The one-dimensional soft-Coulomb model of H₂

Two electrons on a continuous line repel by w(r) = 1/√(r² + 0.5625), in atomic units. Fixed nuclei of charges 1 and 1 at x = −1.5 and 1.5 attract each with v(x) = −1/√((x + 1.5)² + 0.5625) − 1/√((x − 1.5)² + 0.5625). E is the lowest singlet, and E′ the lowest triplet. Nuclear repulsion is not included.

Bounds, including those on v, orbital energies and Onsager's cost, are rounded outwards (lower ones down, upper ones up). Gaps come from the printed numbers.

Cutting the line at ±9 with Neumann conditions can only lower E, and v ≥ −0.228 outside. With one or two electrons out there, their repulsion dropped and the rest bounded as below, the energy is at least −1.300 − 0.228 = −1.528 or −2 × 0.228 = −0.456. So a lower bound for |x| < 9 holds on the whole line, up to −1.528.

At the nuclei, v(1.5) = −1/√9.5625 − 4/3 = −1.657. Inside the cuts, orbitals 1 to 5 have energies of at least −1.300, −1.060, −0.568, −0.376, −0.269. Dropping w gives E ≥ −2 × 1.300 = −2.600.

Onsager: w is positive definite, so the two electrons with countercharges 0.8 and 0.8 at −1.5 and 1.5 have energy ≥ 0, self-terms included. In place of their repulsion, v becomes −0.2/√((x + 1.5)² + 0.5625) − 0.2/√((x − 1.5)² + 0.5625), at a cost of ½(2 + 0.8² + 0.8²)w(0) + 0.64w(3) ≤ 2.394. The new levels inside the cuts give E ≥ −2 × 0.221 − 2.394 = −2.836, worse than dropping w.

A preliminary trial state gives E ≤ −2.05. Bazley's inequality w ≥ P[P(w + c)⁻¹P]⁻¹P − c holds for any projection P and shift c > 0. If P keeps the orbital products with energy under the cutoff −2.05 + c, all others stay at or above −2.05, and a finite matrix gives the bound. For the orbitals (1,1) alone, ⟨w⟩ ≈ 0.712 would become 1/1.114 − 0.3 ≈ 0.598 at c = 0.3. The cutoff −1.75 keeps (1,1), (1,2), (1,3) and (2,2), where 1/(w + 0.3) ≈ [[1.114, 0, −0.197, −0.294], [0, 0.940, 0, 0], [−0.197, 0, 1.362, 0.246], [−0.294, 0, 0.246, 1.284]]. From unrounded entries and orbital energies, H becomes [[−1.9308, 0, 0.1038, 0.2017], [0, −1.5962, 0, 0], [0.1038, 0, −1.3962, −0.1240], [0.2017, 0, −0.1240, −1.5709]], which gives −2.054. The best trial state's main configurations in the first eight orbitals have these uncertified weights.
orbitals | energy | in that matrix's lowest state | in the best trial state (hard-wall orbitals)
(1,1) | −2 × 1.300 = −2.600 | 0.7729 | 0.7589
(2,2) | −2 × 1.060 = −2.120 | 0.1793 | 0.1870
(1,3) | −1.300 − 0.568 = −1.868 | 0.0478 | 0.0520
(1,5) | −1.300 − 0.269 = −1.569 | left out | 0.0011
(3,3) | −2 × 0.568 = −1.136 | left out | 0.0004
all others | – | under 0.0005 | 0.0006

Rayleigh–Ritz with walls at ±9 gives upper bounds, and gaps are relative to w's effect, 0.548.
c | cutoff | Neumann states | lower | upper | gap | time
0.3 | −1.75 | 4 | −2.0539 | −2.0488 | 0.93% | 20 ms
0.7 | −1.35 | 10 | −2.0524 | −2.0499 | 0.46% | 20 ms
1.5 | −0.55 | 26 | −2.05178 | −2.05110 | 0.12% | 20 ms
3 | 0.95 | 71 | −2.05161 | −2.05144 | 0.031% | 30 ms
10 | 7.95 | 263 | −2.0515527 | −2.0515461 | 0.0012% | 70 ms
Neumann cuts at ±3 give −2.199 inside and −2.161 outside, and walls there give −1.865. Neumann cuts at ±5 give −2.056 inside and −1.734 outside, and walls there give −2.047. Altogether −2.0515527 ≤ E ≤ −2.0515461.

The same method encloses the other state.
state | bound without w (inside the cuts) | main orbitals and weight | lower | upper | minus E
lowest triplet | −2.360 | (1,2), 97% | −1.9994041 | −1.9993974 | [0.0521420, 0.0521553]

Moving the two nuclei gives:
distance | nuclear repulsion | that plus E | E′ − E
2 | w(2) = 0.4682 | [−1.81063, −1.81062] | [0.19350, 0.19353]
2.5 | w(2.5) = 0.3831 | [−1.76205, −1.76204] | [0.10633, 0.10636]
3 | w(3) = 0.32338083 | [−1.7281719, −1.7281652] | [0.0521420, 0.0521553]
3.5 | w(3.5) = 0.2794 | [−1.70992, −1.70991] | [0.02326, 0.02328]
4.5 | w(4.5) = 0.2192 | [−1.69883, −1.69882] | [0.00384, 0.00386]
The total rises at each step outwards.